Slicing a valley into transverse oscillators

(a) A particle in two dimensions has H = −∇² + V with V = x⁴/2 + (3x² + 1)²(y − x/4)² (ħ²/2m = 1). E₀ is its lowest energy. Bound E₀ from below by solving for y at fixed x, and from above by a trial state.
(b) As in (a), with V = x⁴/2 + (3x² + 1)²(y − x)².

Bounds are rounded outwards (lower ones down, upper ones up). Gaps and percentages come from the rounded numbers as printed.

(a) At fixed x the y oscillator has energy at least 3x² + 1. So E₀ is at least the lowest level of a particle on the line, for which now V = x⁴/2 + 3x² + 1. Its ground state is even, so work on x > 0. For real W(x), integrating ‖ψ′ + Wψ‖² by parts gives H = A†A + U, with A = d/dx + W and U = V + W′ − W² (W(0) = 0 leaves no boundary term). As A†A ≥ 0, E₀ ≥ inf U, and a number lies under U if the difference can be written with no negative term.

With W = ax, U = x⁴/2 + (3 − a²)x² + a + 1, and inf U is largest near a = 1.81. For W = 7x/4,
  W′ = 7/4 and W² = 49x²/16
  U = x⁴/2 − x²/16 + 11/4
  U − 1407/512 = x⁴/2 − x²/16 + 1/512 = (1/2)(x² − 1/16)² ≥ 0
so E₀ ≥ 1407/512 > 2.74.

With W = bx² + ax, U = (1/2 − b²)x⁴ − 2abx³ + (3 − a²)x² + 2bx + a + 1, and inf U is largest near a = 1.81 and b = 0.0971. For W = x²/10 + 9x/5,
  W′ = x/5 + 9/5 and W² = x⁴/100 + 9x³/25 + 81x²/25
  U = 49x⁴/100 − 9x³/25 − 6x²/25 + x/5 + 14/5
  U − 14/5 = 49x⁴/100 − 9x³/25 − 6x²/25 + x/5 = x(x − 2/3)²(49x/100 + 1271/5100) + (3/68)x(x − 64/45)² ≥ 0
so E₀ ≥ 14/5 = 2.8.

Upper bound, in the plane. Under ψ², let x and y − κx/4 be independent Gaussians with variances α and β, and means 0. The Gaussian has ⟨H⟩ = 1/(4α) + 1/(4β) + κ²/(64β) + 3α²/2 + β(27α² + 6α + 1) + (1 − κ)²(135α³/16 + 9α²/8 + α/16), and α = 1/4, β = 1/4 and κ = 3/4 give E₀ ≤ 1 + 1 + 9/256 + 3/32 + 67/64 + 223/16384 = 52255/16384 < 3.19.

So 2.80 ≤ E₀ ≤ 3.19, a gap of 13% of the zero-point energy. Numerically (uncertified) E₀ ≈ 2.990. On the same scale the lower bounds 2.74 and 2.80 miss it by 8.4% and 6.4%, and the upper by 6.7%. The problem on the line has its level near 2.841, so slicing causes 78% of the best lower bound's miss.

(b) At fixed x the y oscillator has energy at least 3x² + 1. So E₀ is at least the lowest level of a particle on the line, for which now V = x⁴/2 + 3x² + 1.

With W = ax, U = x⁴/2 + (3 − a²)x² + a + 1, and inf U is largest near a = 1.81. For W = 5x/3,
  W′ = 5/3 and W² = 25x²/9
  U = x⁴/2 + 2x²/9 + 8/3
  U − 8/3 = x⁴/2 + 2x²/9 ≥ 0
so E₀ ≥ 8/3 > 2.66.

With W = bx² + ax, U = (1/2 − b²)x⁴ − 2abx³ + (3 − a²)x² + 2bx + a + 1, and inf U is largest near a = 1.81 and b = 0.0971. For W = 3x²/16 + 7x/4,
  W′ = 3x/8 + 7/4 and W² = 9x⁴/256 + 21x³/32 + 49x²/16
  U = 119x⁴/256 − 21x³/32 − x²/16 + 3x/8 + 11/4
  U − 11/4 = 119x⁴/256 − 21x³/32 − x²/16 + 3x/8 = x(x − 1)²(119x/256 + 35/128) + 5x²/256 + 13x/128 ≥ 0
so E₀ ≥ 11/4 = 2.75.

Upper bound, in the plane. Under ψ², let x and y − κx be independent Gaussians with variances α and β, and means 0. The Gaussian has ⟨H⟩ = 1/(4α) + 1/(4β) + κ²/(4β) + 3α²/2 + β(27α² + 6α + 1) + (1 − κ)²(135α³ + 18α² + α), and α = 1/6, β = 1/3 and κ = 2/3 give E₀ ≤ 3/2 + 3/4 + 1/3 + 1/24 + 11/12 + 31/216 = 199/54 < 3.69.

So 2.75 ≤ E₀ ≤ 3.69, a gap of 27% of the zero-point energy. Numerically (uncertified) E₀ ≈ 3.503. On the same scale the lower bounds 2.66 and 2.75 miss it by 24% and 21%, and the upper by 5.3%. The problem on the line has its level near 2.841, so slicing causes 88% of the best lower bound's miss.